Electron capture from hydrogen (n = 2) into Al¹²⁺ (n = 17)

An electron in ℝ³ has H = −½Δ − 13/r_A − 1/r_B in atomic units, with A and B fixed R apart. In ξ = (r_A+r_B)/R and η = (r_B−r_A)/R, the level 17vπ of AlH¹³⁺ has axial angular momentum m = 1, no node in ξ and 15 nodes in η, and 18wπ has one more in η (the names are those of the united atom). How close do their energies E come for 60 ≤ R ≤ 80?

Bounds are rounded outwards (lower ones down, upper ones up). Percentages and the tables' bounds on the gap come from the printed numbers.

A's n = 17 parabolic state with n₁ = 0, n₂ = 15 has E ≈ −0.2924 − 1/R − 765/(26R²) − 908.0/R³, and B's n = 2 state with n₂ = 0 has E ≈ −1/8 − 13/R + 78/R³. To order 1/R these uncertified curves meet at 12/(387/2312) = 71.7, and with all their terms at 67.8. Their combinations have 15 + 0 = 15 or 16 nodes in η.

With E = −2p²/R², 2r_Ar_B(H−E) is the sum of X = −∂(ξ²−1)∂ + 1/(ξ²−1) + p²(ξ²−1) − 14Rξ on ξ > 1 and Y = −∂(1−η²)∂ + 1/(1−η²) + p²(1−η²) − 12Rη on |η| < 1. Both levels use X's lowest eigenvalue α, with Y's 16th or 17th β. Those never coincide, so 17vπ and 18wπ can't cross. As α + β grows with p and vanishes at a level, the level is above a trial energy exactly when α + β > 0 there. On Laguerre and Legendre series, X and Y are diagonal plus a sum of squares. Dropping the squares beyond a cut gives exact floors under α and β, and zeroing the coefficients beyond it gives ceilings.
At R = 66.815 and p = 26.725, 17vπ has α ≤ −868.23 and β ≤ 868.17, so α + β ≤ −0.06, and 18wπ has α ≥ −868.24 and β ≥ 868.25, so α + β ≥ 0.01. In Y, 714.2(1−η²) − 801.8η crests at η = −0.56 with the value 939.2, 71.0 above 17vπ's β ≈ 868.2, so the electron has to tunnel from B to A.

At 66.815, cuts at N Laguerre and L Legendre terms give:
N | L | 17vπ | 18wπ | apart by at least | time
3 | 35 | [−0.507, −0.319] | [−0.459, −0.298] | overlap | 40 ms
4 | 38 | [−0.405, −0.319] | [−0.360, −0.311] | overlap | 40 ms
4 | 41 | [−0.3251, −0.3199] | [−0.3202, −0.3183] | overlap | 40 ms
4 | 45 | [−0.32021, −0.32002] | [−0.32012, −0.31993] | overlap | 50 ms
5 | 49 | [−0.3200413, −0.3200394] | [−0.3199563, −0.3199544] | 0.0000831 | 50 ms
6 | 49 | [−0.3200398, −0.3200395] | [−0.3199548, −0.3199545] | 0.0000847 | 50 ms

From 60 to 80 the two trade places. The last column has each one's probability (uncertified) of being on B's side of the crest in Y's potential.
R | 17vπ | 18wπ | gap ≤ | on B
60 | [−0.343, −0.342] | [−0.327, −0.326] | 0.017 | >0.99, 0.01
66.7 | [−0.32035, −0.32034] | [−0.32009, −0.32008] | 0.00027 | 0.97, 0.03
66.78 | [−0.32012, −0.32011] | [−0.32001, −0.32000] | 0.00012 | 0.82, 0.18
66.815 | [−0.32003959, −0.32003958] | [−0.31995456, −0.31995455] | 8.51×10⁻⁵ | 0.48, 0.52
66.85 | [−0.31999, −0.31998] | [−0.31988, −0.31987] | 0.00012 | 0.16, 0.84
66.9 | [−0.31994, −0.31993] | [−0.31974, −0.31973] | 0.00021 | 0.04, 0.96
80 | [−0.313, −0.312] | [−0.288, −0.287] | 0.026 | <0.01, >0.99

A table says nothing between its rows, but the product RE falls as R grows, by the virial theorem. So on a stretch [x, y] the gap is at least (y × 18wπ's floor at y − x × 17vπ's ceiling at x)/y. For instance,
on [74.4, 80], (74.4×0.315 − 80×0.288)/80 ≥ 0.00495;
on [71.2, 74.4], (71.2×0.316 − 74.4×0.3)/74.4 ≥ 0.00240;
on [69.4, 71.2], (69.4×0.318 − 71.2×0.3079)/71.2 ≥ 0.00206;
on [66.821, 66.831], (66.821×0.320028 − 66.831×0.319921)/66.831 ≥ 5.91×10⁻⁵;
on [66.8117, 66.821], (66.8117×0.320045 − 66.821×0.319943)/66.821 ≥ 5.74×10⁻⁵;
on [66.8019, 66.8117], (66.8019×0.320066 − 66.8117×0.319961)/66.8117 ≥ 5.80×10⁻⁵;
on [62.4, 64.5], (62.4×0.3339 − 64.5×0.322)/64.5 ≥ 0.00102;
on [60, 62.4], (60×0.3423 − 62.4×0.3241)/62.4 ≥ 0.00503.
27 stretches prove a gap of at least 5.00×10⁻⁵, 44 stretches (2.7 s) prove 7.80×10⁻⁵, and 75 stretches (4.7 s) prove 8.35×10⁻⁵. So the least gap is in [8.35×10⁻⁵, 8.51×10⁻⁵], which fixes it to 1.9%; its top end is 0.068% of hydrogen's n = 2 binding energy.

The slopes of the two series differ by 12/R² − 58.8/R³ − 2958/R⁴ = 0.00234 at R = 66.8. With that, Landau–Zener theory (no bound) gives even odds of capture in one passage at the radial speed π(8.51×10⁻⁵)²/(2 ln 2 × 0.00234) = 7.0×10⁻⁶.